Exactly solvable pieces for the spin-1/2 Heisenberg model on the ruby lattice with centred triangles, J = (1, 1, 1)

Spins 1/2 sit on the infinite ruby lattice with centred triangles. Its 2D cell has eight sites (A1 to A6, B1, B2), and A6(0,1) is A6 shifted by (0,1) cells. Each cell's 18 bonds form three symmetry classes:
class 1, J₁ = 1: A1–A2, A1–A5, A2–A5, A3–A4, A3–A6, A4–A6 (making triangles)
class 2, J₂ = 1: A1–A3, A1–A6(0,1), A2–A3(1,0), A2–A4(0,1), A4–A5, A5–A6(1,0) (making hexagons)
class 3, J₃ = 1: A1–B2, A2–B2, A3–B1, A4–B1, A5–B2, A6–B1 (spokes, making three-arm stars)
H = Σ J Sᵢ·Sⱼ counts each bond once, with ħ = 1. Bound the ground-state energy per site, e.

Decimal bounds are rounded outwards (lower ones down, upper ones up). Gaps and percentages come from the printed numbers.

Let cₖ be the mean of ⟨S·S⟩ over class k. The classes have 3/4, 3/4 and 3/4 bonds per site, so e = (3/4)c₁ + (3/4)c₂ + (3/4)c₃. An operator inequality on a small piece, averaged over its symmetry copies, constrains c₁, c₂ and c₃ in any state. Minimizing e under such constraints gives a lower bound. A piece's sites are numbered as listed, and a sum of spins shares its letter with its quantum number.

Single bonds allow −3/4 ≤ c₁, c₂, c₃ ≤ 1/4, so e ≥ −27/16, with the optimum c = (−3/4, −3/4, −3/4).

Stars.
(a) On the three-arm star {B1, A3, A4, A6}, K = S₂+S₃+S₄ and T = S₁+K give S₁·K = (1/2)T(T+1) − (1/2)K(K+1) − 3/8, with minimum −5/4 at (K, T) = (3/2, 1) (next −3/4 at (1/2, 0), then 1/4 at (1/2, 1)). Its three bonds of class 3 give 3c₃ ≥ −5/4, which the last optimum's −9/4 violates.
(b) On the five-arm star {A1, A2, A3, A5, B2, A6(0,1)}, K = S₂+…+S₆ and T = S₁+K give S₁·K = (1/2)T(T+1) − (1/2)K(K+1) − 3/8, with minimum −7/4 at (K, T) = (5/2, 2) (next −5/4 at (3/2, 1), then −3/4 at (1/2, 0)). Its bonds 1–2, 1–4 (class 1), 1–3, 1–6 (class 2) and 1–5 (class 3) give 2c₁ + 2c₂ + c₃ ≥ −7/4, which the last optimum's −15/4 violates.
By (a) and (b), e = (1/8)(3c₃) + (3/8)(2c₁ + 2c₂ + c₃) ≥ −5/32 − 21/32 = −13/16, now at c = (−1/4, −5/12, −5/12).

Simplices.
(c) On the triangle {A1, A5, B2}, T = S₁+S₂+S₃ gives S₁·S₂ + S₁·S₃ + S₂·S₃ = (1/2)T(T+1) − 9/8, with minimum −3/4 at T = 1/2 (next 3/4 at 3/2). Its bonds 1–2 (class 1) and 1–3, 2–3 (class 3) give c₁ + 2c₃ ≥ −3/4, which the last optimum's −13/12 violates.
The new optimum also rests on a piece of an earlier kind.
(d) On the four-arm star {A1, A2, A3, B2, A6(0,1)}, K = S₂+S₃+S₄+S₅ and T = S₁+K give S₁·K = (1/2)T(T+1) − (1/2)K(K+1) − 3/8, with minimum −3/2 at (K, T) = (2, 3/2) (next −1 at (1, 1/2), then 0 at (0, 1/2)). Its bonds 1–2 (class 1), 1–3, 1–5 (class 2) and 1–4 (class 3) give c₁ + 2c₂ + c₃ ≥ −3/2, which the last optimum's −3/2 just meets.
By (d), (b) and (c), e = (3/16)(c₁ + 2c₂ + c₃) + (3/16)(2c₁ + 2c₂ + c₃) + (3/16)(c₁ + 2c₃) ≥ −9/32 − 21/64 − 9/64 = −3/4, now at c = (−1/4, −1/2, −1/4).

Complete multipartite pieces gain nothing, as c = (−1/4, −1/2, −1/4) still satisfies both inequalities kept for these pieces: 2c₁ + 2c₃ ≥ −2, from equal weights on the square {A1, A2, A5, B2} (opposite corners first); and 2c₁ + 2c₂ ≥ −2, from equal weights on the square {A1, A4, A3, A5} (opposite corners first).

Pieces with weighted inner bonds.
(e) On the tetrahedron {B1, A3, A4, A6}, K = S₂+S₃+S₄ and T = S₁+K give 3S₁·K + S₂·S₃ + S₂·S₄ + S₃·S₄ = (3/2)T(T+1) − K(K+1) − 9/4, with minimum −3 at (K, T) = (1/2, 0) and (3/2, 1) (next 0 at (1/2, 1), then 3 at (3/2, 2)). Its bonds 2–3, 2–4, 3–4 (class 1) and 1–2, 1–3, 1–4 (class 3), counted with their weights, give 3c₁ + 9c₃ ≥ −3, which the last optimum's −3 just meets.
(f) On the 5-site piece {A1, A3, A6(0,1), A2, B2}, K = S₄+S₅, L = S₂+S₃+K and T = S₁+L give 2S₁·L + S₄·S₅ = T(T+1) − L(L+1) + (1/2)K(K+1) − 3/2, with minimum −11/4 at (K, L, T) = (0, 1, 1/2) and (1, 2, 3/2) (next −7/4 at (1, 1, 1/2)). Its bonds 1–4 (class 1), 1–2, 1–3 (class 2) and 1–5, 4–5 (class 3), counted with their weights, give 2c₁ + 4c₂ + 3c₃ ≥ −11/4, which the last optimum's −13/4 violates.
(g) On the 6-site piece {A1, A3, A6(0,1), A2, A5, B2}, K = S₄+S₅+S₆, L = S₂+S₃+K and T = S₁+L give 3S₁·L + S₄·S₅ + S₄·S₆ + S₅·S₆ = (3/2)T(T+1) − (3/2)L(L+1) + (1/2)K(K+1) − 9/4, with minimum −9/2 at (K, L, T) = (1/2, 3/2, 1) and (3/2, 5/2, 2) (next −3 at (1/2, 1/2, 0) and (3/2, 3/2, 1)). Its bonds 1–4, 1–5, 4–5 (class 1), 1–2, 1–3 (class 2) and 1–6, 4–6, 5–6 (class 3), counted with their weights, give 7c₁ + 6c₂ + 5c₃ ≥ −9/2, which the last optimum's −6 violates.
By (e), (f) and (g), e = (3/184)(3c₁ + 9c₃) + (3/46)(2c₁ + 4c₂ + 3c₃) + (15/184)(7c₁ + 6c₂ + 5c₃) ≥ −9/184 − 33/184 − 135/368 = −219/368, now at c = (−5/92, −39/92, −29/92).

Trial states give upper bounds.
Put A3, A5, B1 and B2 down and A1, A2, A4 and A6 up, reversing with each step along the second axis. Then 4 of 6, 6 of 6 and 4 of 6 bonds are antiparallel, so c = (−1/12, −1/4, −1/12) and e ≤ −5/16 = −0.3125.
On each antiparallel bond, with i up and j down, now apply exp(−2iθ SˣᵢSʸⱼ), and write s = sin θ, u = cos θ. These gates commute, and a partner of spin S shortens a site's mean spin by u^(2S). Summing 2S over a site's partners gives m = 4 (A1, A2, A3, A4, A5, A6) and 2 (B1, B2). With g = uᵐ⁻¹, a gated bond's ⟨S·S⟩ is multiplied by gᵢgⱼ + s(gᵢ + gⱼ), and any other's by u^(2S) for each partner that its ends don't share:
  c₁ = (1/12)u⁴ − (1/6)u⁶ − (1/3)su³
  c₂ = −(1/4)u⁶ − (1/2)su³
  c₃ = (1/12)u² − (1/6)u⁴ − (1/6)su − (1/6)su³
At s = 0.32, c ≈ (−0.14410, −0.31686, −0.15536) and e ≤ −0.4622.
Or isolate the square {A1, A4, A3, A5} and the bonds {A2, B2} and {A6, B1}, repeated in every cell. Rotation-averaged ground states make all other bonds vanish. On {A1, A4, A3, A5}, K = S₁+S₂, L = S₃+S₄ and T = K+L give K·L = (1/2)T(T+1) − (1/2)L(L+1) − (1/2)K(K+1), with minimum −2 at (K, L, T) = (1, 1, 0). So e ≤ (−2 − 2 × 3/4)/8 = −7/16 = −0.4375.

Each row keeps the pieces above it, except in the last column. Gaps run from the exact fractions above to the −0.4622 of the gated state, relative to its magnitude.
pieces added | inequalities kept for these pieces (the strongest for each left side) | e ≥ | gap | e ≥ from these and single bonds
single bonds | 6 | −1.6875 | 265% | −1.6875
stars | 14 | −0.8125 | 76% | −0.8125
simplices | 3 | −0.7500 | 62% | −0.9375
complete multipartite pieces | 2 | −0.7500 | 62% | −1.3125
pieces with weighted inner bonds | 42 | −0.5952 | 29% | −0.5952
The last column also rests on:
  3c₁ ≥ −3/4, from equal weights on the triangle {A1, A2, A5}
  for simplices, e = (3/4)c₂ + (1/8)(3c₁) + (3/8)(c₁ + 2c₃) ≥ −9/16 − 3/32 − 9/32 = −15/16
  for complete multipartite pieces, e = (3/4)c₂ + (3/8)(2c₁ + 2c₃) ≥ −9/16 − 3/4 = −21/16
Of the inequalities kept in all rows together, 51 aren't printed above, as no bound in the table needs them.

So −0.5952 ≤ e ≤ −0.4622. The gated state leaves slack 1.1695 in (e), 0.7283 in (f) and 0.8133 in (g). Multiplied by 3/184, 3/46 and 15/184, that is 14%, 36% and 50% of the gap of 0.1330. With e ≤ −0.4622, single bonds and the lettered inequalities force c₂ ≤ 0.134; c₃ ≥ −0.417.

Varying J₃ alone also uses:
  2c₂ ≥ −1, from equal weights on the two-arm star {A1, A3, A6(0,1)}
  5c₁ + 4c₂ ≥ −11/4, from weights 2 (1–2, 1–3, 1–4, 1–5) and 1 (4–5) on the 5-site piece {A1, A3, A6(0,1), A2, A5}
The bound is then a broken line:
J₃ | optimal c | e ≥
0 to 5/7 | (−3/20, −1/2, −9/100) | −39/80 − (27/400)J₃
5/7 to 13/16 | (−3/44, −1/2, −9/44) | −75/176 − (27/176)J₃
13/16 to 2 | (−5/92, −39/92, −29/92) | −33/92 − (87/368)J₃